Bounds on ground-state correlations in the ionic Hubbard model on the two-leg ladder with flux π at n = 1

Spin-½ electrons move on an infinite one-dimensional lattice with sites A, B, C and D in each cell. Each cell's bonds, with the far end's cell offset in brackets, are of two types:
  α: A–C, C–A(1), with t = 1; B–D, D–B(1), with t = −1
  β (rungs): A–B, C–D, with t = 0.7
Each site has three bonds.

  H = −Σ_bonds t T_ij + Σ_sites [(U/2) q_i² + ε q_i],

with T_ij = Σ_σ (c†_iσ c_jσ + h.c.) and q_i = n_i − 1. Here U = 4; ε = −1 on A and D; ε = 1 on B and C. There is n = 1 electron per site, and e is the ground-state energy per site. What can be proved about ⟨q(A0)⟩ and ⟨T(A0,B0)⟩ and about other local means, in any ground state averaged over the translations and point symmetries of H? Sites are named by position, so B1 is site B of cell 1.

Bounds and proved ranges are rounded outwards (lower ends down, upper ends up). Percentages and ratios come from the printed numbers.

Averaging also over spin rotations and the particle–hole symmetry changes none of the means bounded here. The state's expectation values (moments) have the given density, and obey four more kinds of constraint. Minimizing and maximizing a mean over all symmetric moments that do so is a semidefinite program, whose dual certifies the range. Symmetries may change signs of c, so within a type a hopping on a bond of opposite t counts with a minus sign.

Positivity: ⟨O†O⟩ ≥ 0 for every O on one bond, and for all linear combinations of the following. Operators are taken from windows: those of radius 0 to 4, counted in bonds, around the sites A0 C0 hold 2, 6, 10, 14 and 18 sites. The largest supplies c_i; b_i. That of radius 1 supplies S_i; {n_i, n_i²}; c_i c_i; c†_i c_j; c_i c_j; q_i c_j; S_i c_j; c†_i c_j c_j; S_i S_j; S_i c_l. Here a pair i, j is a bond; l is two bonds from i; b_iσ = (2n_i,−σ − 1)c_iσ; S is the spin. Adjoints and all spin components are included. Positivity is also imposed for all O on the sites A0 B0 C0 D0. These involve 803 moments and give e ≥ −0.8498.

Energy: a ground state lies below every trial state. Uncorrelated sites, filled at random so as to minimize just the on-site terms, have energy 0. A Hartree–Fock state (local spins up to 0.28, hardly any net spin) gives e ≤ −0.6823. Matrix-product states of bond dimension 16, 40 and 100 give e ≤ −0.7973, −0.8191 and −0.8210. So the moments' energy is held below −0.8210.

Stationarity: ⟨[H, O]⟩ = 0 for every number-conserving O. A search among O of low degree gave 39 independent equations with no new moments, raising the bound to −0.8488. Of four simple examples, the three most violated without stationarity follow. We write P_ij = c†_i↑ c†_i↓ c_j↓ c_j↑ + h.c., X_ij = Σ_σ (c†_iσ c_jσ + h.c.)(n_i,−σ − ½), Y_ij = Σ_σ (c†_iσ c_jσ + h.c.)(n_i,−σ − n_j,−σ)², S_ij = ½ c†_i σ c_j + h.c. (σ being the Pauli matrices) and R_kij = c†_k↑ c†_k↓ (c_i↓ c_j↑ + c_j↓ c_i↑) + h.c.
O = Σ_σ c†_iσ c_jσ − h.c., with i = C1, j = A1, gives after merging equivalent terms
  −2⟨q(A1)⟩ + 2⟨q(B1)⟩ + 2⟨T(A1,C1)⟩ − 4⟨X(A1,C1)⟩ + 4⟨X(C1,A1)⟩ − ⟨T(A1,A2)⟩ + ⟨T(C0,C1)⟩ = 0.
From the best trial state's unrounded means these terms are about −0.40520, −0.40520, 1.95168, −0.63644, −0.63644, 0.06550 and 0.06550, with sum −0.00060. Without stationarity, the moments found at the lowest and highest ⟨q(A0)⟩ make it 1.09 and −0.94.
O = Σ_σ c†_iσ c_jσ − h.c., with i = B0, j = A0, gives after merging equivalent terms
  −1.4⟨q(A0)⟩ + 1.4⟨q(B0)⟩ + 2⟨T(A0,B0)⟩ − 4⟨X(A0,B0)⟩ + 4⟨X(B0,A0)⟩ = 0.
From the best trial state's unrounded means these terms are about −0.28, −0.28, 1.84, −0.64 and −0.64, which cancel to two decimals. Without stationarity, the moments found at the lowest and highest ⟨q(A0)⟩ make it 0.89 and −0.80.
O = Σ_σ (n_i,−σ − ½) c†_iσ c_jσ − h.c., with i = C1, j = A1, gives after merging equivalent terms
  −1 + 2⟨q(B1)²⟩ − ⟨q(A1) q(C1)⟩ + 4⟨S(A1)·S(C1)⟩ + 2⟨P(A1,C1)⟩ + 2⟨X(C1,A1)⟩ + 2⟨Y(A1,C1)⟩ − 0.7⟨X(B1,C1)⟩ + ⟨X(C0,C1)⟩ − 0.35⟨q(C1) T(A1,D1)⟩ + 1.4⟨S(C1)·S(A1,D1)⟩ + 0.7⟨R(C1,A1,D1)⟩ − 0.5⟨q(C1) T(A1,A2)⟩ + 2⟨S(C1)·S(A1,A2)⟩ + ⟨R(C1,A1,A2)⟩ = 0.
Without stationarity, the moments found at the lowest and highest ⟨q(A0)⟩ make it −0.10 and 0.21.

Stability: the state is a ground state of H − μN for some chemical potential μ, so ⟨O†[H − μN, O]⟩ ≥ 0. This is imposed for linear combinations of one-site operators from the window of radius 1. Particle–hole symmetry allows μ = 0, so they may add or remove particles. For Hermitian O it is the sum rule ⟨[O, [H, O]]⟩ ≥ 0:
  O = q(A0) gives 0.7⟨T(A0,B0)⟩ + 2⟨T(A0,C0)⟩ ≥ 0.

The table has the proved ranges as constraints are added, and then as some are weakened again.
constraints | ⟨q(A0)⟩ | ⟨T(A0,B0)⟩ | seconds
single bonds and energy | −0.458 to 0.793 | −1.436 to 2.000 | <0.1
positivity and energy | 0.076 to 0.304 | 0.478 to 1.161 | 4
+ stationarity | 0.160 to 0.225 | 0.607 to 1.026 | 5
+ stability | 0.160 to 0.225 | 0.607 to 1.026 | 6
all four, with the mean-field ceiling −0.6823 | 0.099 to 0.279 | 0.169 to 1.189 | 6
no energy ceiling | −0.008 to 0.279 | −0.230 to 1.189 | 5
no energy ceiling and no stability | −0.858 to 0.620 | −1.039 to 1.279 | 5
For ⟨q(A0)⟩, stationarity narrows the range by 71%. With no ceiling it is 4.4 times as wide, and there stability cuts 81% of the range. For ⟨T(A0,B0)⟩, stationarity narrows the range by 39%. With no ceiling it is 3.4 times as wide, and there stability cuts 39% of the range.

With all constraints, the proved ranges are these, beside uncertified values.
mean | bonds apart | proved range | best trial state | mean field
⟨q(A0)⟩ | 0 | 0.160 to 0.225 | 0.203 | 0.201
⟨T(A0,B0)⟩ | 1 | 0.607 to 1.026 | 0.919 | 0.794
⟨T(A0,C0)⟩ | 1 | 0.905 to 1.067 | 0.976 | 0.938
⟨S(A0)·S(C0)⟩ | 1 | −0.298 to −0.142 | −0.194 | −0.158
⟨S(A0)·S(B0)⟩ | 1 | −0.293 to −0.022 | −0.190 | −0.135
⟨q(A0) q(C0)⟩ | 1 | −0.178 to −0.090 | −0.128 | −0.153
⟨q(A0) q(B0)⟩ | 1 | −0.163 to −0.042 | −0.113 | −0.123
⟨P(A0,C0)⟩ | 1 | 0.058 to 0.104 | 0.078 | 0.108
⟨P(A0,B0)⟩ | 1 | 0.019 to 0.089 | 0.062 | 0.075

The sign of the spin correlation is antiferromagnetic for ⟨S(A0)·S(C0)⟩ and ⟨S(A0)·S(B0)⟩. The ranges exclude the mean-field value of ⟨P(A0,C0)⟩. The energy itself is known to 3.4% of the 0.8210 gained over the uncorrelated sites: −0.8488 ≤ e ≤ −0.8210.